Relaxation rate of a birth–death process with pairwise autocatalysis

A count n = 0, 1, 2, … rises by one at rate b(n) = 16 + 0.25n(n − 1) (inflow + pairwise autocatalysis) and falls by one at rate d(n) = n + 0.2n(n − 1)(n − 2) (decay + three-body loss). Bound the generator's gap Δ, with no cut-off on n.

Bounds are rounded outwards (lower ones down, upper ones up), and the constant B in Hardy's inequality is rounded up. Percentages come from the printed bounds.

For any observable f, the differences f(n+1) − f(n) decay under a tridiagonal matrix whose row n is −d(n), a(n) = b(n) + d(n+1), −b(n+1). Constants drop out, so its lowest level is Δ. A positive trial vector with successive ratios v(n) gives Chen's Barta-type bound Δ ≥ inf κ(n), κ = a(n) − d(n)/v(n−1) − b(n+1)v(n).
With v = 1, κ = 0.6n² − 1.1n + 1, and runs 1, 0.5, 1.2, 3.1, 6.2, 10.5, …. Its least value is at n = 1, so Δ ≥ 1/2.

From π(n+1)/π(n) = b(n)/d(n+1), the equilibrium π runs 0.00024, 0.0039, 0.031, 0.123, 0.244, 0.273, 0.191, 0.091, 0.032, 0.0088, …, with median 5. Hardy's inequality gives Δ ≥ 1/(4B), where B is the largest product of a tail's probability and the resistance Σ1/(πb) between it and the median. From the unrounded π, the largest on each side are 0.158 × 0.682 for n ≤ 3 and 0.326 × 0.175 for n ≥ 6. So Δ ≥ 1/(4 × 0.108) ≥ 2.31.

To force κ ≥ x, take p(n) = b(n+1)v(n) from the pivots p(n) = a(n) − x − b(n)d(n)/p(n−1):
n | b | d | a | p at x = 7.6, rounded down | at 7.7, up
0 | 16 | 0 | 17 | 9.4 | 9.3
1 | 16 | 1 | 18 | 8.697 | 8.58
2 | 16.5 | 2 | 20.7 | 9.305 | 9.154
3 | 17.5 | 4.2 | 26.3 | 10.8 | 10.58
4 | 19 | 8.8 | 36 | 12.91 | 12.5
5 | 21 | 17 | 51 | 15.74 | 14.74
6 | 23.5 | 30 | 72.5 | 20.1 | 16.98
7 | 26.5 | 49 | 101.7 | 29.49 | 17.53
8 | 30 | 75.2 | 139.8 | 55.69 | 3.407
9 | 34 | 109.8 | 188 | – | −915.4
As p(8) ≥ b(9), continue with v = 1. Then κ(9 + j) − 7.6 ≥ 0.6j² + 9.7j + 32.1 ≥ 0, so Δ ≥ 7.6. The pivot −915.4 shows that a finite block has a level at or below 7.7, so Δ ≤ 7.7.

The same two tests, with x optimized:
pivots kept | tail v | Δ ≥ | Δ ≤ | width over the best upper bound | seconds
2 | 1 | 0.528 | 13.5 | 169% | 0.04
4 | 1 | 2.63 | 10.2 | 99% | 0.04
6 | 1 | 6.41 | 8.42 | 26% | 0.04
7 | 1 | 7.32 | 7.98 | 8.6% | 0.04
9 | 1 | 7.660 | 7.699 | 0.51% | 0.04
11 | 1 | 7.67410 | 7.67527 | 0.015% | 0.05
13 | 1 | 7.67443 | 7.67446 | <0.001% | 0.04

So 7.67443 ≤ Δ ≤ 7.67446, a width of under 0.001% of the upper bound. Hardy reaches 30% of that bound, and v = 1 reaches 6.5%. The test function n has ⟨b⟩/Var n ≈ 21.4/2.13, about 1.31 times that bound (uncertified).